A lower bound from overlapping impurity models for a 10-site piece of the triangular lattice in the Hubbard model

The sites, with one orbital each, lie on a triangular grid:

   1       2
 3   4   5   6
   7       8
     9  10

The 14 nearest-neighbour bonds are 3–4–5–6, 9–10, 1–3, 1–4, 2–5, 2–6, 3–7, 4–7, 5–8, 6–8, 7–9 and 8–10. The Hamiltonian is H = −t Σ hᵢⱼ + Σ εᵢnᵢ + U Σ nᵢ↑nᵢ↓, where hᵢⱼ = Σσ (c†ᵢσ cⱼσ + h.c.) hops along a bond. Here t = 1 and U = 2, so energies are in units of t. The site energy εᵢ is 1 on sites 1 and 2, and 0 elsewhere.

We bound E₀, the lowest energy of this finite lattice model with 11 electrons, by writing H as small impurity models plus free electrons.

Bounds are rounded outwards (lower ones down, upper ones up). Gaps and their percentages come from the printed numbers.

The one-electron levels are −2.918, −2.229, −1.329, −0.088, 0.513, 0.767, 1.373, 1.546, 1.967 and 2.398, so 11 free electrons leave an open shell, with one in the orbital at 0.767. The best determinant found gives −5.237 and a Lanczos vector of spin 1/2 over 52,920 determinants gives E₀ ≤ −5.816. The difference, 0.579, serves as the correlation energy.

Let P be the spin-summed density matrix of free electrons at a temperature τ. For τ = 1, the best of seven tried for single sites, the chemical potential is 0.68 and the occupations, each rounded from its full value, are 1.95, 1.90, 1.76, 1.37, 1.08, 0.96, 0.67, 0.59, 0.43 and 0.30. In P, site i is tied to just one other orbital, its bath fᵢ ∝ Σ Pᵢⱼcⱼ over j ≠ i. Since 2n↑n↓ = (n − 1)² + (n − 1), we take from H, for each site, the two-orbital piece (nᵢ − 1)² − vΣσ(c†ᵢσfᵢσ + h.c.) + a(nᵢ − 1) + b(Σσ f†ᵢσfᵢσ − 1), with fᵢ normalized. What remains has no interaction, and the lowest energies of all the parts add up to a lower bound, although the fᵢ overlap. A piece's lowest energy is taken over all electron numbers. Below, fᵢ is row i of 100P, rounded and without its smallest entries, for the first of the equivalent sites; v, a and b are tuned; and the slack is the piece's mean in the symmetry-averaged trial state less its bound.

sites | fᵢ ∝ | v | a | b | energy ≥ | slack
1, 2 | 36c₃ + 34c₄ − 7c₇ − 4c₉ − 2c₂ − 2c₅ | 0.36 | −0.02 | −0.3 | −0.3944 | 0.144
3, 6 | 36c₁ + 31c₇ + 29c₄ − 6c₅ − 5c₉ | 0.58 | −0.72 | −0.45 | −0.7758 | 0.058
4, 5 | 34c₁ + 34c₅ + 29c₃ + 29c₇ − 6c₆ − 4c₉ − 3c₈ − 3c₁₀ − 2c₂ | 0.59 | −0.66 | −0.48 | −0.7885 | 0.062
7, 8 | 38c₉ + 31c₃ + 29c₄ − 7c₁ − 4c₁₀ − 3c₅ − 3c₈ | 0.5 | −0.77 | −0.36 | −0.6472 | 0.113
9, 10 | 38c₇ + 38c₁₀ − 5c₃ − 4c₁ − 4c₄ − 4c₈ − 3c₅ | 0.56 | −0.91 | −0.41 | −0.7733 | 0.081

The 10 pieces add up to at least −6.7584. H's one-body matrix less theirs has eigenvalues e = 0.100, 0.570, 1.064, 1.098, 1.099, 1.100, 1.385, 1.603, 1.817 and 2.324, and the remainder is Σ e(n − 1) over those orbitals, plus Σεᵢ + (U/2)(11 − 10) = 3. With 11 electrons Σ e(n − 1) is at least −3.199, so E₀ ≥ 3 − 3.199 − 6.7584 = −6.9574. The 10 pieces' slacks add up to 0.916, which is 80% of the 1.1414 between this and the upper bound.

With P unrounded, τ sets how far the baths reach. A piece can also be a bond with its baths (orthogonalized to it and each other), any one-body terms and tuned shares of U. Each bound is found and verified in about 0.08 s for sites and 0.5 s for bonds, and gaps are shares of the correlation energy.

τ | neighbours' share of Σ Pᵢⱼ², i ≠ j | E₀ ≥ from 10 sites | gap | E₀ ≥ from 14 bonds | gap
0.1 | 78% | −7.270 | 251% | −6.547 | 126%
0.2 | 81% | −7.190 | 237% | −6.503 | 119%
0.3 | 85% | −7.119 | 225% | −6.477 | 114%
0.5 | 92% | −7.058 | 215% | −6.426 | 105%
0.7 | 95% | −6.975 | 200% | −6.393 | 100%
1 | 98% | −6.902 | 188% | −6.405 | 102%
2 | 99.6% | −6.909 | 189% | −6.461 | 111%

At τ = 0.7, the 20 connected triples with their baths (up to six orbitals, 32 s) give E₀ ≥ −6.057, a gap of 42%. Without baths, the bounds and gaps are −9.058 (560%) for sites, −8.345 (437%) for bonds, −7.367 (268%) for triples and −6.685 (150%) for connected sets of four. At best, −6.057 ≤ E₀ ≤ −5.816. At other U, the best of those temperatures give:

U | best determinant | E₀ ≤ | τ | E₀ ≥ from sites | gap | τ | E₀ ≥ from bonds | gap
0.5 | −9.7813 | −9.8174 | 0.1 | −10.0797 | 727% | 0.2 | −9.9158 | 273%
1 | −8.246 | −8.393 | 1 | −9.011 | 420% | 0.2 | −8.656 | 179%
4 | −0.295 | −1.590 | 1 | −3.459 | 144% | 1 | −2.543 | 74%
8 | 5.694 | 4.555 | 2 | 1.763 | 245% | 2 | 3.098 | 128%